Magnetization steps of spins 3/2 on a pair of 6-rings joined through a linking site

All 13 sites have spin s = 3/2. H = Σ J Sᵢ·Sⱼ over 14 bonds:
J = 1 on 1–2, 1–6, 1–13, 2–3, 3–4, 4–5, 5–6, 7–8, 7–12, 7–13, 8–9, 9–10, 10–11, 11–12
Bound the lowest energy E(S) of each total spin. With M the total Sᶻ, which M are provably the ground state's in H − hM?

Bounds on E(S) are rounded outwards (lower ones down, upper ones up), and the largest ε is rounded up. Gaps, steps and percentages come from the printed numbers.

The polarized state has E(39/2) = 14×2.25 = 31.5. A magnon Σ uᵢS⁻ᵢ lowers this by ε if εuᵢ = Σⱼ J sⱼ(uᵢ − uⱼ). Here Σⱼ J sⱼ is 4.5 on {1,7} and 3 on {2…6,8…13}, which leads to ε(ε − 3/2)²(ε − 3)(ε − 9/2)²(ε³ − (27/2)ε² + (207/4)ε − 351/8)(ε⁴ − (27/2)ε³ + (225/4)ε² − (567/8)ε + 81/8) = 0. The largest ε is the top root of ε³ − (27/2)ε² + (207/4)ε − 351/8, just under 7.0127. With each spin split into 2s spins 1/2, magnons are bosons whose hard cores and SᶻSᶻ repulsion (J > 0) only raise the energy, so E(39/2 − k) ≥ 31.5 − 7.0127k, and ε is the saturation field.

For S = 13/2, split H − 2M into solvable pieces, whose minima add up to a lower bound. S(A) sums the spins on the sites A, and a ⊗ b → c gives the sizes of two spins and of their sum. M′ is a piece's own M:
  0.5 S₁·S₁₃ − M′ is least at 3/2 ⊗ 3/2 → 1: 0.5×(−2.75) − 1×1 = −2.375; likewise S₇·S₁₃
  S₂·S₃ − M′ is least at 3/2 ⊗ 3/2 → 0: −3.75 − 1×0 = −3.75; likewise S₅·S₆, S₈·S₉ and S₁₁·S₁₂
  S₃·S₄ − M′ is least at 3/2 ⊗ 3/2 → 0: −3.75 − 1×0 = −3.75; likewise S₄·S₅, S₉·S₁₀ and S₁₀·S₁₁
  0.5 S₁·S(2,6) − M′ is least at 3/2 ⊗ 3 → 3/2: 0.5×(−6) − 1×(3/2) = −4.5; likewise S₇·S(8,12)
  0.5 S₁·S(2,6,13) is least at 3/2 ⊗ 9/2 → 3: 0.5×(−8.25) = −4.125; likewise S₇·S(8,12,13)
Bonds in several pieces get their full J: 2×0.5 = 1 on 1–2, 1–13 (and bonds equivalent by symmetry). The pieces' fields total 2×1 = 2 on every site. The sum is −2×2.375 − 4×3.75 − 4×3.75 − 2×4.5 − 2×4.125 = −52, so at M = S, E(S) ≥ −52 + 2S.

A moment bound minimizes ⟨H⟩ requiring only ⟨O†O⟩ ≥ 0 for spin polynomials O of a given degree (at degree 3, scalars and vectors on connected sites), and that S² acts as S(S+1) in the moments used. From degree 2 it also uses two facts about a sector's lowest state: ⟨[H, Sᵢ·Sⱼ×Sₖ]⟩ = 0, and ⟨[O, [H, O]]⟩ ≥ 0 for O = Σ c Sᵢ·Sⱼ. At S = 13/2 the sizes are 23 (<0.1 s), 632 (0.8 s) and 1169 (2 s) moments. Certified bounds on E(S), with the pieces retuned for each S:
S | multiplets | magnons ≥ | pieces ≥ | degree 1 ≥ | degree 2 ≥ | degree 3 ≥ | trial ≤
37/2 | 12 | 24.487 | 24.166 | 5.754 | 24.282 | 24.486 | 24.488
35/2 | 78 | 17.474 | 16.833 | −0.416 | 17.597 | 17.888 | 17.927
33/2 | 364 | 10.461 | 10.189 | −6.233 | 11.348 | 11.741 | 11.844
31/2 | 1352 | 3.449 | 4.071 | −11.700 | 5.485 | 5.942 | 6.079
29/2 | 4212 | −3.564 | −1.929 | −16.820 | −0.011 | 0.472 | 0.647
27/2 | 11,362 | −10.577 | −7.929 | −21.594 | −5.148 | −4.655 | −4.469
25/2 | 27,092 | −17.589 | −13.700 | −26.022 | −9.930 | −9.441 | −9.227
23/2 | 57,915 | −24.602 | −18.771 | −30.106 | −14.357 | −13.884 | −13.662
21/2 | 112,112 | −31.615 | −23.192 | −33.847 | −18.429 | −17.980 | −17.745
19/2 | 197,912 | −38.627 | −27.300 | −37.246 | −22.143 | −21.726 | −21.493
17/2 | 320,112 | −45.640 | −31.300 | −40.306 | −25.498 | −25.117 | −24.873
15/2 | 475,696 | −52.653 | −35.300 | −43.030 | −28.495 | −28.152 | −27.920
13/2 | 649,936 | −59.666 | −38.900 | −45.420 | −31.134 | −30.830 | −30.590
11/2 | 815,112 | −66.678 | −40.500 | −47.481 | −33.417 | −33.152 | −32.932
9/2 | 933,712 | −73.691 | −40.500 | −49.215 | −35.348 | −35.121 | −34.905
7/2 | 966,602 | −80.704 | −40.500 | −50.628 | −36.927 | −36.736 | −36.555
5/2 | 884,520 | −87.716 | −40.500 | −51.722 | −38.151 | −37.993 | −37.841
3/2 | 679,172 | −94.729 | −40.500 | −52.501 | −38.967 | −38.852 | −38.819
1/2 | 369,512 | −101.742 | −40.500 | −51.224 | −38.220 | −38.055 | −37.966

Relative to the spectrum's width, about 31.5 + 38.819 = 70.319, the worst gaps to the trial energies are 91% for magnons (at S = 1/2), 12% for pieces (at S = 13/2), 27% for degree 1 (at S = 37/2), 1.0% for degree 2 (at S = 25/2) and 0.35% for degree 3 (at S = 17/2).

M = S is lowest wherever its trial energy − hS is below the lower bound − hS′ of every other spin S′. That proves these steps below saturation:
  M = 3/2 between h = 0 and −37.993 + 38.819 = 0.826
  M = 5/2 between h = −37.841 + 38.852 = 1.011 and −36.736 + 37.841 = 1.105
  M = 31/2 between h = 6.079 − 0.472 = 5.607 and 11.741 − 6.079 = 5.662
  M = 33/2 between h = 11.844 − 5.942 = 5.902 and 17.888 − 11.844 = 6.044
  M = 35/2 between h = 17.927 − 11.741 = 6.186 and 24.487 − 17.927 = 6.56
  M = 37/2 between h = 24.488 − 17.888 = 6.6 and 31.5 − 24.488 = 7.012
The widest of these, at 1/13 of the full M, spans 12% of the saturation field. With the upper and lower bounds swapped, the same test shows that S = 1/2 is never lowest at any h ≥ 0. The table leaves M = 7/2, 9/2, 11/2, 13/2, 15/2, 17/2, 19/2, 21/2, 23/2, 25/2, 27/2 and 29/2 undecided. The graph is bipartite, so Lieb–Mattis gives S = 3/2 at h = 0 without any numerics.